A band-filling lower bound for the attractive Hubbard model on the stacked kagome lattice at n = 1

Spin-½ electrons move on an infinite three-dimensional lattice with sites A, B and C in each cell. Each cell's bonds, with the far end's cell offset in brackets, are of two types:
  α: A–B, A–C, B–C, B–A(1,0,0), C–A(0,1,0), B–C(1,−1,0)
  β (between layers): A–A(0,0,1), B–B(0,0,1), C–C(0,0,1)
Each site has six bonds.

  H = −Σ_bonds t T_ij + Σ_sites U d_i,

with T_ij = Σ_σ (c†_iσ c_jσ + h.c.), n_i = n_i↑ + n_i↓ and d_i = n_i↑ n_i↓. Here t = 1 and U = −1. There is n = 1 electron per site, and e is the ground-state energy per site. How well does Pauli's principle for the Hubbard operators bound e?

Bounds are rounded outwards (lower ones down, upper ones up). Gaps and percentages come from the printed numbers.

All sites are equivalent, so a ground state averaged over lattice symmetries and spin rotations has ⟨n_iσ⟩ = 1/2. Split c_σ into ξ_σ = c_σ(1 − n_−σ) and η_σ = c_σ n_−σ. Their mean anticommutators are 1/2 and 1/2, with no cross term. On a site Σ_σ η†η = 2d and ξ†η = 0, so for any μ and λ, H − μN is a quadratic form in (ξ, η). Each level ε of the hopping matrix gives it the block [[ε − μ, ε − λ], [ε − λ, ε − μ − 0.5]]. Since 0 ≤ A†A ≤ {A, A†} for any sum A of these operators, the matching block of occupations lies between 0 and diag(1/2, 1/2). Its least energy f is the sum of the negative eigenvalues of that diagonal matrix times the form's block. They solve E² − τE + D = 0, with τ the product's trace and D its determinant. With both spins,
  e ≥ μ + 2 avg f(ε),
where avg is the mean over the levels.

At wave vector k the levels solve ε³ + (6 cos k₃)ε² − (2 cos k₁ + 2 cos k₂ + 2 cos(k₁ − k₂) − 6 cos 2k₃)ε + 4 + 4 cos k₁ + 4 cos k₂ − 6 cos k₃ − 2 cos(k₁ + k₃) − 2 cos(k₁ − k₃) + 4 cos(k₁ − k₂) − 2 cos(k₂ + k₃) − 2 cos(k₂ − k₃) − 2 cos(k₁ − k₂ + k₃) − 2 cos(k₁ − k₂ − k₃) + 2 cos 3k₃ = 0. Let w sum the products of t over the walks of j steps from A to each site. By j:
    1: 1 on B(−1,0,0), C(0,−1,0), A(0,0,−1), B, C, A(0,0,1). Σw² = 6.
    2: 6 on A; 2 on 8 sites; 1 on 14 sites. Σw² = 82.
    3: 15 on A(0,0,−1), A(0,0,1); 13 on 4 sites; 4 on A; 3 on 32 sites; 2 on 10 sites; 1 on 14 sites. Σw² = 1484.
    4: 82 on A; 40 on 8 sites; 28 on A(0,0,−2), A(0,0,2); 27 on 4 sites; 24 on 4 sites; 23 on 4 sites; 16 on A(0,0,−1), A(0,0,1); 8 on 20 sites; 6 on 26 sites; 4 on 40 sites; 3 on 4 sites; 2 on A(−1,−1,0), A(1,1,0); 1 on 18 sites. Σw² = 31858.
    5: 270 on A(0,0,−1), A(0,0,1); 236 on 4 sites; 140 on A; 105 on 8 sites; 90 on 16 sites; 85 on 8 sites; 76 on 4 sites; 74 on 4 sites; 72 on A(−1,1,0), A(1,−1,0); 45 on A(0,0,−3), A(0,0,3); 40 on 10 sites; 37 on 4 sites; 30 on 4 sites; 20 on 36 sites; 15 on 8 sites; 10 on 52 sites; 8 on A(−1,−1,0), A(1,1,0); 6 on 4 sites; 5 on 48 sites; 4 on 4 sites; 2 on 10 sites; 1 on 14 sites. Σw² = 771276.
The moment M_j = avg ε^j is (−1)^j w at the start, and M_2j = Σw². These and longer walks give M_1 = 0, M_2 = 6, M_3 = −4, M_4 = 82, M_5 = −140, M_6 = 1484, M_7 = −4144 and M_8 = 31858.

A site's |t| add up to 6, so x = ε/6 lies in [−1, 1], and any polynomial p(x) ≤ f there gives a bound. It suffices that p ≤ 0, p ≤ τ and p² − τp + D ≥ 0, which exact root isolation confirms. The mean of x^j is M_j/6^j, shown rounded where it is long.
  μ = −0.2, λ = 0: τ = ε − 0.05, D = −0.025ε − 0.015, p = −3.663x² + 3.023x − 0.656, and −0.2 + 2(−0.656 − 3.663 × 1/6) gives e ≥ −2.7330.
  μ = −0.1, λ = 0.1: τ = ε − 0.15, D = −0.025ε − 0.0125, p = 2.323x⁴ − 0.121x³ − 4.825x² + 3.182x − 0.588, and −0.1 + 2(−0.588 − 4.825 × 1/6 − 0.121 × (−1/54) + 2.323 × 41/648) gives e ≥ −2.5859.
  μ = −0.3, λ = 0: τ = ε + 0.05, D = 0.025ε − 0.015, p = −9.853x⁶ − 1.929x⁵ + 12.524x⁴ + 1.098x³ − 7.425x² + 2.91x − 0.327, and −0.3 + 2(−0.327 − 7.425 × 1/6 + 1.098 × (−1/54) + 12.524 × 41/648 − 1.929 × (−0.018004) − 9.853 × 0.031807) gives e ≥ −2.4422.
For the last, with each entry rounded from its exact value:
ε | τ | D | roots | f | p
−6 | −5.950 | −0.165 | −5.978, 0.028 | −5.978 | −7.160
−4.5 | −4.450 | −0.128 | −4.478, 0.028 | −4.478 | −4.482
−3 | −2.950 | −0.090 | −2.980, 0.030 | −2.980 | −3.086
−1.5 | −1.450 | −0.053 | −1.485, 0.035 | −1.485 | −1.487
0 | 0.050 | −0.015 | −0.100, 0.150 | −0.100 | −0.327
1.5 | 1.550 | 0.023 | 0.015, 1.535 | 0 | −0.002
3 | 3.050 | 0.060 | 0.020, 3.030 | 0 | −0.022
4.5 | 4.550 | 0.098 | 0.022, 4.528 | 0 | −0.107
6 | 6.050 | 0.135 | 0.022, 6.028 | 0 | −3.002

Upper bounds come from trial states. Uncorrelated sites, filled at random so as to minimize just the on-site terms, have energy −0.5. A Hartree–Fock state with no appreciable local spins and about equal densities on all sites gives e ≤ −2.2461. Separate rods holding 2/3 of the bonds, in matrix-product states of bond dimension 50, give e ≤ −1.8369. A gap is the distance from a lower bound to −2.2461, relative to the energy −0.5 + 2.2461 = 1.7461 gained over the uncorrelated sites.

Higher degrees use longer walks:
highest degree allowed | μ | λ | lower bound | gap | seconds
2 | −0.2 | 0 | −2.7330 | 28% | 0.2
4 | −0.1 | 0.1 | −2.5859 | 19% | 0.2
6 | −0.3 | 0 | −2.4422 | 11% | 0.3
8 | 0.04 | 0.29 | −2.3834 | 7.9% | 0.3
12 | −0.07 | 0.18 | −2.3311 | 4.9% | 0.5
16 | −0.08 | 0.17 | −2.3176 | 4.1% | 0.7
24 | −0.11 | 0.14 | −2.2999 | 3.1% | 2

Bounding the two parts of H separately gives −2.0220 for the free band (at degree 24) and −0.5 for the on-site term, or −2.5220 together, a gap of 16%. The table's last row closes 81% of that. With λ = μ, so that no multiple of ξ†η = 0 is added to H − μ Σ c†c, degree 24 gives −2.4096 in place of −2.2999.

Anderson's bound instead spreads one cell of H − μN over equivalent terms of an operator h on the sites A000 B000 C000 A001 B001 C001, numbered from 1, and takes its lowest level over all particle numbers. Sites are named by position, so B100 is site B of cell (1,0,0). The best weights, at μ = −0.49, round to
  h = −6(T_12 + T_13 + T_23 + T_45 + T_46 + T_56)/6 − 3(T_14 + T_25 + T_36)/3 − 3(d_1 + d_2 + d_3 + d_4 + d_5 + d_6)/6 + 1.47(n_1 + n_2 + n_3 + n_4 + n_5 + n_6)/6.
With 0, 1, 2, … electrons the lowest levels are about 0.00, −2.76, −5.60, −6.44, −7.376, −7.30, −7.393, −7.30, −7.392, −5.47, −3.73, −1.81, −0.06. The proved minimum gives e ≥ [−7.3932 − 0.49 × 3]/3 = −2.9544.
Below, U varies, and new upper bounds are from mean-field states.
U | separate parts | degree 24 | cluster | upper bound
−0.25 | −2.1470 | −2.0891 | −2.7368 | −2.0586
−0.5 | −2.2720 | −2.1547 | −2.8081 | −2.1211
−1 | −2.5220 | −2.2999 | −2.9544 | −2.2461
−2 | −3.0220 | −2.6241 | −3.2606 | −2.5064
−4 | −4.0220 | −3.3575 | −3.9216 | −3.1102
The cluster never beats the degree-24 bound here.

Result: −2.2999 ≤ e ≤ −2.2461, a gap of 3.1%. The lower bound comes from band filling at degree 24, by a separate certificate that is not shown.